Chiral Rabi model with a Kerr term: bounds on ⟨a†a⟩

A doublet (σz = ±1, σ₊ = σ₋† = |↑⟩⟨↓|) couples to untruncated oscillators a and b. In units of a's quantum,
H = a†a + b†b + 0.05a†²a² + 1.5(aσ₊ + a†σ₋) + 1.5(b†σ₊ + bσ₋).
Enclose ⟨a†a⟩ in the lowest of the states that H connects to |0,1,↓⟩ (no quanta in a, one in b).

Bounds are rounded outwards (lower ones down, upper ones up), and pivots are rounded down. Widths come from the printed numbers.

aσ₊ annihilates |0,1,↓⟩, and b†σ₊ and a†σ₋ alternately generate |0,1,↓⟩, |0,2,↑⟩, |1,2,↓⟩, |1,3,↑⟩, |2,3,↓⟩, …. In this chain d(n) = ⟨n|H|n⟩ and β(n) = ⟨n−1|H|n⟩², counting sites from 0.
|j,j+1,↓⟩: d(2j) = j + (j+1) + 0.05j(j−1) = 0.05j² + 1.95j + 1, β(2j) = 2.25j.
|j,j+2,↑⟩: d(2j+1) = j + (j+2) + 0.05j(j−1) = 0.05j² + 1.95j + 2, β(2j+1) = 2.25(j+2).
Thus d = 1, 2, 3, 4, 5.1, 6.1, 7.3, 8.3, … and β = 0, 4.5, 2.25, 6.75, 4.5, 9, 6.75, 11.25, ….

The lowest state is a trial state for H + εa†a, whose lowest level therefore obeys E(ε) ≤ E(0) + ε⟨a†a⟩. So E(0) is needed from above, and E(±ε) from below. The state ψ = (100, −98, 60, −38, 17, −8, 3, −1) has Σψ² = 25011 and Σdψ² = 10000 + 19208 + 10800 + 5776 + 1473.9 + 390.4 + 65.7 + 8.3 = 47722.3, and the links subtract 2(9800√4.5 + 5880√2.25 + 2280√6.75 + 646√4.5 + 136√9 + 24√6.75 + 3√11.25) ≥ 74766.6, so ⟨H⟩ ≤ (47722.3 − 74766.6)/25011 ≤ −1.0812. Its own value of a†a, (3600 + 1444 + 578 + 128 + 27 + 3)/25011 ≈ 0.231, is no bound.

For ε = 0.05, d(2j) = 0.05j² + 2j + 1 and d(2j+1) = 0.05j² + 2j + 2. For any weight q > 0, a link can lower the energy by at most qψ(n)² + (β/q)ψ(n−1)², by a completed square. So H ≥ diag R, with R(n) = d(n) − q(n) − β(n+1)/q(n+1) and q(0) = 0. The weights q(2j) = 2j and q(2j+1) = 1.5(j+2) give
R(2j) = 0.05j² + 2j + 1 − 2j − 1.5 = 0.05j² − 0.5,
R(2j+1) = 0.05j² + 2j + 2 − 1.5(j+2) − 1.125 = 0.05j² + 0.5j − 2.125.
Beyond site 7, R(n) ≥ R(8) = 0.3 ≥ x = −1.0703, so there the pivots of H − x, eliminated inwards by p(n) = d(n) − x − β(n+1)/p(n+1), are at least q(n). From q(8) = 8, rounding down:
p(7): 9.5203 − 9/8 → 8.3953
p(6): 8.5203 − 11.25/8.3953 → 7.1802
p(5): 7.2703 − 6.75/7.1802 → 6.3302
p(4): 6.2703 − 9/6.3302 → 4.8485
p(3): 5.1203 − 4.5/4.8485 → 4.1921
p(2): 4.1203 − 6.75/4.1921 → 2.5101
p(1): 3.0703 − 2.25/2.5101 → 2.1739
p(0): 2.0703 − 4.5/2.1739 → 0.0002
All are positive, so E(0.05) ≥ −1.0703.

For ε = −0.05, d(2j) = 0.05j² + 1.9j + 1 and d(2j+1) = 0.05j² + 1.9j + 2. The same q gives R(2j) = 0.05j² − 0.1j − 0.5 and R(2j+1) = 0.05j² + 0.4j − 2.125. Beyond site 7, R(n) ≥ R(8) = −0.1 ≥ x = −1.0934, and from q(8) = 8:
p(7): 9.2434 − 9/8 → 8.1184
p(6): 8.2434 − 11.25/8.1184 → 6.8576
p(5): 7.0934 − 6.75/6.8576 → 6.109
p(4): 6.0934 − 9/6.109 → 4.6201
p(3): 5.0434 − 4.5/4.6201 → 4.0693
p(2): 4.0434 − 6.75/4.0693 → 2.3846
p(1): 3.0934 − 2.25/2.3846 → 2.1498
p(0): 2.0934 − 4.5/2.1498 → 0.0001
So E(−0.05) ≥ −1.0934.

Hence ⟨a†a⟩ ≥ (−1.0703 + 1.0812)/0.05 = 0.218 and ⟨a†a⟩ ≤ (−1.0812 + 1.0934)/0.05 = 0.244. With more digits in the energies, and ⟨a†a⟩ ≈ 0.231 as the scale:
last site kept | ε | lower | upper | width/⟨a†a⟩
3 | ±0.1 | −0.32 | 1.86 | 9.4
3 | ±0.01 | −5.1 | 5.5 | 46
3 | ±0.001 | −53 | 53 | 459
7 | ±0.1 | 0.217 | 0.247 | 0.13
7 | ±0.01 | 0.223 | 0.239 | 0.069
7 | ±0.001 | 0.17 | 0.29 | 0.52
12 | ±0.1 | 0.217 | 0.246 | 0.13
12 | ±0.01 | 0.2297 | 0.2326 | 0.013
12 | ±0.001 | 0.23096 | 0.23125 | 0.0013

The curvature −E″(0) ≈ 0.28 adds about 0.28|ε| to the width at small ε, while errors in the energies are divided by |ε|. From the row with last site 12 and ε = ±0.001, 0.23096 ≤ ⟨a†a⟩ ≤ 0.23125.